NH⁷⁺ at a bond length of 0.25: a lower bound from the local energy, built term by term

An electron moves around two fixed nuclei on the z axis: A, of charge 7, at z = −0.125, and B, of charge 1, at z = 0.125. Its distances are a from A and b from B. E is the ground-state energy. In atomic units, without the constant Coulomb energy between A and B,
  H = −∇²/2 + V, with V = −7/a − 1/b.
A large variational calculation gives E ≈ −28.2623 (computed), and the continuum starts at 0. The task is to prove a lower bound without a basis set.

Use the prolate spheroidal coordinates λ = 4(a + b) and μ = 4(a − b), and let p = λ² − μ², so that λ ≥ 1, −1 ≤ μ ≤ 1 and V = 48μ/p − 64λ/p. The lowest state is unique and has no nodes, so it is a function of λ and μ. With Δ = ∇²,
  |∇λ|² = 64(λ² − 1)/p, |∇μ|² = 64(1 − μ²)/p, ∇λ·∇μ = 0, Δλ = 128λ/p, Δμ = −128μ/p.

The local energy of φ = exp(−S) is
  W = Hφ/φ = V + ΔS/2 − |∇S|²/2.
For any state ψ of this form, integration by parts gives ⟨ψ|H − W|ψ⟩ = ∫|∇ψ − ψ∇φ/φ|²/2 ≥ 0, so E ≥ inf W (Barta's inequality). Here S must be finite inside the region. It may have cusps, but no kink across a surface, which would add a delta function to W. W is concave in the coefficients of S, so optimizing them is a convex problem with one constraint for each configuration, and only a few constraints are active. Adding a multiple of f to S changes W at the rate Δf/2 − ∇S·∇f. It can raise the best bound by at most its coefficient times the sum of these rates, weighted by the active constraints' Lagrange multipliers. Limits are for ε → 0⁺. Where W diverges, the constraint is that its leading coefficient is not negative, and the rates are those of that coefficient. The rates use the printed coefficients. Multipliers and optimized values are only computed. The multipliers add up to 1, apart from those where W diverges, and negligible ones are left out. “Proved” means that W ≥ the bound, with its denominators cleared, was verified rigorously for all configurations by Bernstein subdivision. Proved bounds are rounded down, and the gaps and their percentages come from the bounds and E as printed.

Start with S = αλ + βμ, for which
  W = −32α²(λ² − 1)/p − 32β²(1 − μ²)/p + 64(α − 1)λ/p + 16(3 − 4β)μ/p.
With β = 0.75 and α = 1, E ≥ −32 is proved, which leaves a gap of 3.7 to the computed E.
At the optimum, the active constraints are:
  (1) λ = 3, μ = 1 (on the axis, 0.25 from B): W = −32α² + 24α − 8β − 18, multiplier 1
  (2) λ = 1, μ = ε − 1 (at A): εW → 32α + 32β − 56, multiplier 0.75
  (3) λ = 1 + ε, μ = 1 (at B): εW → 32α − 32β − 8, multiplier 0.5
Constraint (1) lies on μ = 1, where
  W = −32α² + 16(3 − 4β)/(λ² − 1) + 64(α − 1)λ/(λ² − 1).

Each new term comes from a scan of simple ones, with constants sized from the variational wave function. Every candidate in turn is added, with all the coefficients roughly optimized, and one is picked by how much of the gap it closes, with a penalty for a long Δf. The other candidates shown are sampled afterwards, favouring those that gain, but leaving out any that beat it or nearly tie. Pairs of the candidates shown are tried too, though some may be skipped. A pair is kept only if it looks clearly better than those tried that include the term picked and have no tiny coefficient. The search also tries dropping a term that it added earlier, or changing any constant in it. These tries are reported only when they are adopted.

Round 1. About 25 candidates are tried for a term γf, including these:
  f = 1/(3 + μ), Δf = (128μ/(3 + μ)² + 128(1 − μ²)/(3 + μ)³)/p.
  f = 1/(3 − μ), Δf = (128(1 − μ²)/(3 − μ)³ − 128μ/(3 − μ)²)/p.
  f = μ⁴, Δf = 256(3μ² − 5μ⁴)/p.
  f = ln(1.5 − μ²), Δf = (128(3μ² − 1)/(1.5 − μ²) + 256(μ⁴ − μ²)/(1.5 − μ²)²)/p.
  f = ln(0.5 + λ + μ), Δf = (128(λ − μ)/(0.5 + λ + μ) + 64(μ² − λ²)/(0.5 + λ + μ)²)/p.
  f = μ³, Δf = 384(μ − 2μ³)/p.
  f = ln(3 − μ²), Δf = (128(3μ² − 1)/(3 − μ²) + 256(μ⁴ − μ²)/(3 − μ²)²)/p.
With all the coefficients optimized again:
  f | rates at (1), (2), (3) | weighted sum | best γ | bound
  1/(3 + μ) | 0.5, −8, 2 | −4.5 | −1.0 | −29.5
  1/(3 − μ) | −2, 2, −8 | −4.5 | −1.4 | −28.5
  μ⁴ | −32, −130, −130 | −190 | −0.024 | −29.5
  ln(1.5 − μ²) | 32, 130, 130 | 190 | 0.042 | −29.3
  ln(0.5 + λ + μ) | −12, 130, 0 | 86 | no gain (meaning under about 1% of what is left to gain)
  μ³ | −24, 96, −96 | 0 | no gain
  ln(3 − μ²) | 8, 32, 32 | 48 | 0.11 | −28.9
Keep 1/(3 − μ), so that S = αλ + βμ + γ/(3 − μ).
With γ = −1.35, β = 0.928 and α = 0.92, E ≥ −28.54 is proved, which leaves a gap of 0.28.
At the optimum, the active constraints are:
  (1) λ = 1.68, μ = −0.01 (0.21 from A): multiplier 0.66
  (2) λ = 1.7, μ = −1 (on the axis, 0.088 from A): multiplier 0.34
Constraint (2) lies on μ = −1, where
  W = −32α² + 4(16β + γ − 12)/(λ² − 1) + 64(α − 1)λ/(λ² − 1).

Round 2. About 25 candidates are tried for a term δf, including these:
  f = ln(5 + λ + μ), Δf = (128(λ − μ)/(5 + λ + μ) + 64(μ² − λ²)/(5 + λ + μ)²)/p.
  f = μ³.
  f = ln(λ), Δf = 64(1/λ² + 1)/p.
  f = 1/(1.5 − μ), Δf = (128(1 − μ²)/(1.5 − μ)³ − 128μ/(1.5 − μ)²)/p.
  f = 1/(3 + μ).
  f = ln(0.3 + μ²), Δf = (128(1 − 3μ²)/(0.3 + μ²) + 256(μ⁴ − μ²)/(0.3 + μ²)²)/p.
  f = μ/(0.5 + λ), Δf = (−128μ/(0.5 + λ) − 128λμ/(0.5 + λ)² + 128μ(λ² − 1)/(0.5 + λ)³)/p.
With all the coefficients optimized again:
  f | rates at (1), (2) | weighted sum | best δ | bound
  ln(5 + λ + μ) | −3.3, 4.7 | −0.58 | −0.14 | −28.485
  μ³ | −0.69, 100 | 34 | 0.0010 | −28.510
  ln(λ) | −7.3, −12 | −8.9 | −0.022 | −28.352
  1/(1.5 − μ) | −1.1, 5.4 | 1.1 | 0.020 | −28.505
  1/(3 + μ) | 2.8, −8.5 | −1.0 | −0.034 | −28.512
  ln(0.3 + μ²) | 77, −52 | 33 | 0.00036 | −28.520
  μ/(0.5 + λ) | −8.0, 9.1 | −2.2 | −0.014 | −28.512
Keep ln(λ), so that S = αλ + βμ + γ/(3 − μ) + δ ln(λ).
With δ = −0.022, γ = −1.33, β = 0.925 and α = 0.9303, E ≥ −28.354 is proved, which leaves a gap of 0.092.
At the optimum, the active constraints are:
  (1) λ = 2, μ = −1 (on the axis, 0.13 from A): multiplier 0.57
  (2) λ = 2, μ = 0 (in the midplane): multiplier 0.24
  (3) λ = 1, μ = 0 (between A and B, in the midplane): multiplier 0.19
Constraint (3) lies on λ = 1, where
  W = 64(α + δ − 1)/(1 − μ²) + 16(3 − 4β)μ/(1 − μ²) − 64γμ/((1 − μ²)(3 − μ)²) + 64γ/(3 − μ)³ − 32(β + γ/(3 − μ)²)².

Round 3. About 20 candidates are tried for a term ηf, including these:
  f = μ³.
  f = 1/(1.5 − μ).
  f = ln(0.3 + μ²).
  f = ln(3 − μ²).
  f = 1/(3 + μ).
  f = ln(0.5 + λ + μ).
  f = μ⁴.
With all the coefficients optimized again:
  f | rates at (1), (2), (3) | weighted sum | best η | bound
  μ³ | 64, 0, 0 | 36 | 0.0011 | −28.333
  1/(1.5 − μ) | 3.4, −0.79, −3.1 | 1.2 | 0.020 | −28.328
  ln(0.3 + μ²) | −33, 53, 210 | 34 | 0.00035 | −28.344
  ln(3 − μ²) | 21, −5.3, −21 | 6.7 | 0.0048 | −28.339
  1/(3 + μ) | −5.3, 2.0, 7.9 | −1.0 | −0.034 | −28.335
  ln(0.5 + λ + μ) | −11, −15, −4.7 | −11 | no gain
  μ⁴ | −85, 0, 0 | −48 | −0.00037 | −28.343
Keep 1/(1.5 − μ), so that S = αλ + βμ + γ/(3 − μ) + δ ln(λ) + η/(1.5 − μ).
With η = 0.02, δ = −0.022, γ = −1.4, β = 0.9267 and α = 0.9296, E ≥ −28.331 is proved, which leaves a gap of 0.069.

So far, S = 0.9296λ + 0.9267μ − 1.4/(3 − μ) − 0.022 ln(λ) + 0.02/(1.5 − μ)
gives E ≥ −28.331. The gap is 1.8% of the first one, and 0.24% of the binding energy. Optimized, all the terms give −28.328, and leaving out one that was added earlier would give:
  without 1/(3 − μ): −28.95
  without ln(λ): −28.50

The search went further. Those steps are left out, as each gained little or was not proved, but they did lead to a better bound. The best one proved is E ≥ −28.32, which leaves a gap of 0.058, and comes from
  S = 0.9294λ + 0.92μ − 1.3/(3 − μ) − 0.022 ln(λ) + 0.015/(1.5 − μ) + 0.0007μ³.